When do the charges 1 and −1 bind the state (0,2,2)?

An electron in ℝ³ has H = −½Δ − 1/r_A + 1/r_B in atomic units, with A and B fixed R apart. In ξ = (r_A+r_B)/R and η = (r_B−r_A)/R, that state has axial angular momentum m = 2, no node in ξ and 2 nodes in η. We enclose the critical distance R* beyond which its energy E is negative.

Bounds are rounded outwards (lower ones down, upper ones up). Gaps and percentages come from the printed bounds, and the last table's shares are rounded down.

Far apart it is A's n = 5 parabolic state with n₁ = 0 and n₂ = 2, and E ≈ −1/50 + 1/R + 15/R², whose first two terms cancel at R = 50. By scaling, a level once bound stays so as R grows. At zero energy, 2r_Ar_B·H splits into X = −∂(ξ²−1)∂ + 4/(ξ²−1) and Y = −∂(1−η²)∂ + 4/(1−η²) − 2Rη. X is the hyperbolic plane's Laplacian, with the spectrum [¼, ∞). So there are infinitely many levels with 2 η nodes if Y's third eigenvalue β is under −¼, and none otherwise.
On series Σ (2l+1)uₗPₗ⁽²⁾(η) of associated Legendre functions, Y has the form Σ C(l+2,4)[(2l+1)(l²+l−2R)uₗ² + 2R(l+3)(uₗ−uₗ₊₁)²], C being a binomial. Dropping squares lowers every eigenvalue, setting coefficients to zero raises it, and the negative pivots of Gaussian elimination count a form's negative eigenvalues. Forms are shown rounded, but their pivots come from the exact ones.

Take R = 43, and drop the squares that reach l ≥ 12. Y + 0.25 leaves a tail ≥ 70.2 and this matrix:
l | diagonal | to l+1 | pivot
2 | 31.25 | −430 | 31.3
3 | 428.8 | −2580 | −5488
4 | 2734 | −9030 | 3947
5 | 11646 | −24080 | −9015
6 | 38448 | −54180 | 102771
7 | 106313 | −108360 | 77749
8 | 257933 | −198660 | 106910
9 | 565868 | −340560 | 196717
10 | 1.146×10⁶ | −553410 | 556465
11 | 1.314×10⁶ | – | 763620
With 2 negative pivots, β ≥ −0.25, so R* ≥ 43.

Take R = 45, and zero the coefficients with l ≥ 12. Y + 0.25 leaves this matrix:
l | diagonal | to l+1 | pivot
2 | 31.25 | −450 | 31.3
3 | 428.8 | −2700 | −6051
4 | 2734 | −9450 | 3938
5 | 11646 | −25200 | −11028
6 | 38448 | −56700 | 96031
7 | 106313 | −113400 | 72835
8 | 257933 | −207900 | 81374
9 | 565868 | −356400 | 34713
10 | 1.146×10⁶ | −579150 | −2.51×10⁶
11 | 2.175×10⁶ | – | 2.31×10⁶
With 3 negative pivots, β < −0.25, so R* < 45.

With R tuned, longer cuts close in on R*:
Legendre terms | R* ≥ | R* < | gap/R* | time
4 | 21.1 | none | – | 4 ms
6 | 36.1 | 70.2 | 77% | 4 ms
8 | 40.0 | 45.3 | 12% | 6 ms
10 | 43.93 | 44.09 | 0.36% | 7 ms
12 | 44.06559 | 44.06637 | 0.0018% | 4 ms
14 | 44.0662585 | 44.0662597 | 2.7×10⁻⁶% | 9 ms
The estimate 50 was 13% too large. Only the dipole moment matters, so for any pair ±q its critical value is between 112.0 and 112.1 debye, at 2.541746 debye to the atomic unit.

Past 44.1, separation at E < 0 encloses the energy:
R | E | share of −1/50, at least | large-R series
48 | [−0.000125, −0.000124] | 0.62% | 0.00734
57 | [−0.00155, −0.00154] | 7.7% | 0.00216
71 | [−0.00444, −0.00443] | 22% | −0.00294
88 | [−0.00731, −0.00730] | 36% | −0.00670
130 | [−0.0116, −0.0115] | 57% | −0.0114
220 | [−0.0152, −0.0151] | 75% | −0.0151